Two electrons in an oblate quantum dot

Two electrons in a trap with frequencies 1, 1 and 1.8 have the relative Hamiltonian H = p² + ¼[x² + y² + 3.24z²] + λ/r on ℝ³, in oscillator units, with λ = 6. E₁ ≤ E₂ ≤ … are its triplet levels that are odd in z, with angular momentum 0 about that axis.

Bounds, including ρ, are rounded outwards (lower ones down, upper ones up). Gaps come from the printed numbers.

At λ = 0, the levels 1.8(i + ½) + (j + 1), with i odd and j = 0, 2, …, begin with 3.7 at (1, 0), 5.7 at (1, 2), 7.3 at (3, 0), 7.7 at (1, 4), 9.3 at (3, 2), 9.7 at (1, 6) and 10.9 at (5, 0). The tangent 6/r ≥ 9/2.49 − 3r²/2.49³ takes 0.7773 off each squared trap frequency, leaving modes 1.5693 and 0.4719. So E₁ ≥ 6.440 from 3.6145 + 1.5 × 1.5693 + 1 × 0.4719 and E₂ ≥ 7.384 from 3.6145 + 1.5 × 1.5693 + 3 × 0.4719.

Trial functions are rᵏ Y(l, m = 0) exp(−0.325r²), with θ the angle from the z axis and |l| ≤ k ≤ D. H sends rᵏ to [l(l + 1) − k(k + 1)]rᵏ⁻² + λrᵏ⁻¹ + (1.3k + 1.95)rᵏ + (−0.1725 + 0.56 cos²θ)rᵏ⁺², and between l = 1, 3 and 5, cos²θ has diagonal 3/5, 23/45, 59/117 and couplings √(12/175) and √(400/6237).

Levels rise with λ, and if Eₙ₊₁ ≥ ρ, a state with mean η < ρ and variance σ² proves Eₙ ≥ η − σ²/(ρ − η). So start from E₇ ≥ 10.9, and raise λ while the Ritz value of E₆ (D = 28) stays under that.
λ | Ritz values just below η | η − σ²/(ρ − η) | from here on
3.2 | 7.14, 8.79, 9.03, 10.52 | 10.85804 − (6.25×10⁻¹¹)/(10.9 − 10.85804) | E₆ ≥ 10.858
4 | 5.92, 7.48, 9.10, 9.38 | 10.8009 − (3.0×10⁻¹²)/(10.858 − 10.8009) | E₅ ≥ 10.8
6 | 6.86, 8.32, 9.84 | 10.2352 − (1.6×10⁻¹²)/(10.8 − 10.2352) | E₄ ≥ 10.235

At λ = 6, take ρ = 10.235. On the lowest three Ritz vectors, each negative eigenvalue μ of H − ρ against (H − ρ)² gives one of Lehmann's lower bounds ρ + 1/μ, from E₃ down. E₁'s gap is relative to its Coulomb shift 3.16.
D | functions | E₃ | E₂ | E₁ | σ² for E₁ | gap | time
4 | 6 | [8.03, 10.30] | [6.82, 8.81] | ≤ 6.932 | 0.24 | – | 10 ms
6 | 12 | [8.79, 9.99] | [8.09, 8.41] | [6.856, 6.872] | 0.042 | 0.51% | 10 ms
8 | 20 | [9.40, 9.89] | [8.277, 8.329] | [6.8635, 6.8651] | 0.0043 | 0.051% | 10 ms
12 | 42 | [9.827, 9.846] | [8.31713, 8.31753] | [6.8645346, 6.8645401] | 1.8×10⁻⁵ | 0.00017% | 20 ms
16 | 72 | [9.84429, 9.84443] | [8.3174650, 8.3174666] | [6.864538801, 6.864538814] | 4.1×10⁻⁸ | 4.1×10⁻⁷% | 40 ms
For E₁ alone, ρ = 7.384 would have served too. E₁'s trial state has weights 0.7813, 0.1990, 0.0185, 0.0011 in l = 1, 3, 5, 7, and under 0.0001 in each other l.